The 5gγ level of BeLi⁶⁺ at R = 8 bohr

An electron in ℝ³ has H = −½Δ − 4/r_A − 3/r_B in atomic units, with A and B fixed 8 apart. In ξ = (r_A+r_B)/8 and η = (r_B−r_A)/8, 5gγ has axial angular momentum m = 4, no node in ξ and no node in η. We enclose the 5gγ eigenvalue E.

Bounds are rounded outwards (lower ones down, upper ones up). Gaps and percentages come from the printed numbers, unless stated otherwise.

At R = 0 the level is the 5g state of charge 7, at −49/50. At large R, 5gγ becomes A's n = 5 parabolic state with n₁ = 0, n₂ = 0, at −8/25.

With E = −(1/32)p², 2r_Ar_B(H−E) splits into
X = −∂(ξ²−1)∂ + 16/(ξ²−1) + p²(ξ²−1) − 56ξ on ξ > 1 and Y = −∂(1−η²)∂ + 16/(1−η²) + p²(1−η²) − 8η on |η| < 1.
Let α be X's lowest eigenvalue, and β Y's lowest. Both grow with p, and they cancel at the p of 5gγ. So any p and λ with α ≥ λ ≥ −β prove E ≥ −(1/32)p², and the reverse inequalities prove the reverse.

For a lower bound take p = 4.58 and λ = −37.5, and put ν = 56/2p = 1400/229 and x = 9.16(ξ−1). Expand in Laguerre functions, f = x² e^(−x/2) Σ cₖLₖ⁽⁴⁾(x), whose squared norms go as the binomials C(k+4,4). X is the diagonal 18.32(k+5/2) − ν(ν−1) − 56, plus D†D with D = x d/dx + x/2 − 1171/229, minus 73.28/(x+18.32). D†D is a sum of squares that link neighbouring k. The last term is −4 plus more squares, since f²x/(x+18.32) is the minimum of (f−d)² + xd²/18.32 over a second series d with coefficients dₖ. Dropping the squares that reach k ≥ 3 can only lower X + 37.5. It leaves a diagonal tail ≥ 46.9 and this form, exact in the proof and rounded here:
−7.962c₀² + 51.79c₁² + 430.2c₂² + (3.114c₀ + 5c₁)² + 5(2.114c₁ + 6c₂)² + 4(c₀ − d₀)² + 20(c₁ − d₁)² + 60(c₂ − d₂)² + 1.092(d₀ − d₁)² + 6.550(d₁ − d₂)².
Gaussian elimination, here and below on the exact form, gives the pivots 5.09 (d₀), 2.59 (c₀), 27.1 (d₁), 17.4 (c₁), 64.2 (d₂), 405 (c₂). Each negative one counts an eigenvalue under λ, and with no negative pivot, α ≥ −37.5.

On series Σ (2l+1)uₗPₗ⁽⁴⁾(η) of associated Legendre functions, Y − 37.5 has the form Σ C(l+4,8)[(2l+1)(l²+l−45.5)uₗ² + 8(l+5)(uₗ−uₗ₊₁)² + 20.9764(l+5)(l+6)(uₗ−uₗ₊₂)²/(2l+3)]. Dropping the squares that reach l ≥ 10 leaves a tail ≥ 64.5 and this symmetric 6×6 band matrix:
l | diagonal | to l+1 | to l+2 | pivot
4 | 14.13 | −72 | −171.6 | 14.1
5 | 854.9 | −720 | −1597 | 488
6 | 11111 | −3960 | −8307 | 3813
7 | 79146 | −15840 | −31761 | 51806
8 | 298624 | −51480 | – | 255727
9 | 1.171×10⁶ | – | – | 1.13×10⁶
With no negative pivot, β ≥ 37.5 and E ≥ −(1/32)(4.58)² ≥ −0.6556.

For an upper bound keep every square, but set the coefficients with k ≥ 3 or l ≥ 10 to zero, which can only raise α and β. At p = 4.55, λ = −37.5 and ν = 80/13, X + 37.5 gives
−8.716c₀² + 47.42c₁² + 415.3c₂² + (3.154c₀ + 5c₁)² + 5(2.154c₁ + 6c₂)² + 15(1.154c₂)² + 4(c₀ − d₀)² + 20(c₁ − d₁)² + 60(c₂ − d₂)² + 1.099(d₀ − d₁)² + 6.593(d₁ − d₂)² + 23.08d₂²,
which is about −2.7 at (d₀, c₀, d₁, c₁, d₂, c₂) = (5, 7, −1, −1, 0, 0), so α < −37.5. Y − 37.5 gives Σ C(l+4,8)[(2l+1)(l²+l−45.5)uₗ² + 8(l+5)(uₗ−uₗ₊₁)² + 20.7025(l+5)(l+6)(uₗ−uₗ₊₂)²/(2l+3)], which is about −8589 at (u₄, u₅, u₆, u₇, u₈, u₉) = (200, 23, 5, 1, 0, 0). So β < 37.5 and E < −0.6469.

Keeping N Laguerre and L Legendre terms, and tuning p, gives these bounds on E. The spreads are the distances between the two bounds on α, and on β, at the true p.
N | L | α spread | β spread | lower | upper | gap/(−E) | time
0 | 0 | – | – | −1.25 | none | – | 6 ms
2 | 2 | 0.6 | 20 | −1.02 | −0.64 | 58% | 7 ms
2 | 4 | 0.6 | 2 | −0.678 | −0.649 | 4.5% | 7 ms
3 | 6 | 0.005 | 0.006 | −0.65092 | −0.65080 | 0.018% | 7 ms
4 | 8 | 3×10⁻⁷ | 2×10⁻⁵ | −0.65081455 | −0.65081435 | 3.1×10⁻⁵% | 7 ms
4 | 10 | 3×10⁻⁷ | 3×10⁻⁸ | −0.6508143597 | −0.6508143557 | 6.1×10⁻⁷% | 7 ms
The first row, with no squares, solves 10p + 28/p − 784/p² = 48. With long cuts but one whole group of squares omitted, the bound is −0.994 without p²(1−η²) (53% too low), −0.727 without 8(1−η) (12% too low), −0.721 without D†D (11% too low) and −0.662 without the differences of the dₖ (1.7% too low).

Uncertified, the eigenfunctions of X and Y for 5gγ have ⟨ξ⟩ = 1.738, ⟨ξ²⟩ = 3.120, ⟨η⟩ = 0.249 and ⟨η²⟩ = 0.161. So ⟨1/r_A⟩ = (1/4)(1.738 + 0.249)/(3.120 − 0.161) = 0.168, ⟨1/r_B⟩ = (1/4)(1.738 − 0.249)/(3.120 − 0.161) = 0.126. Their unrounded values give ⟨−½Δ⟩ = 0.398 and, by the virial theorem, dE/dR = 0.032.

Changing the number of ξ nodes from 0, cuts that reach a gap of 0.01% before rounding give:
level | ξ, η nodes | p | N | L | E
5gγ | 0, 0 | 4.6 | 3 | 7 | [−0.65086, −0.65080]
6gγ | 1, 0 | 3.9 | 5 | 6 | [−0.48515, −0.48513]
7gγ | 2, 0 | 3.5 | 6 | 6 | [−0.37485, −0.37484]
8gγ | 3, 0 | 3.1 | 7 | 5 | [−0.29794, −0.29792]
9gγ | 4, 0 | 2.8 | 9 | 5 | [−0.24228, −0.24227]
Written as −49/(2(n−δ)²), their midpoints have the quantum defects δ ≈ −1.135, −1.106, −1.085, −1.068 and −1.056.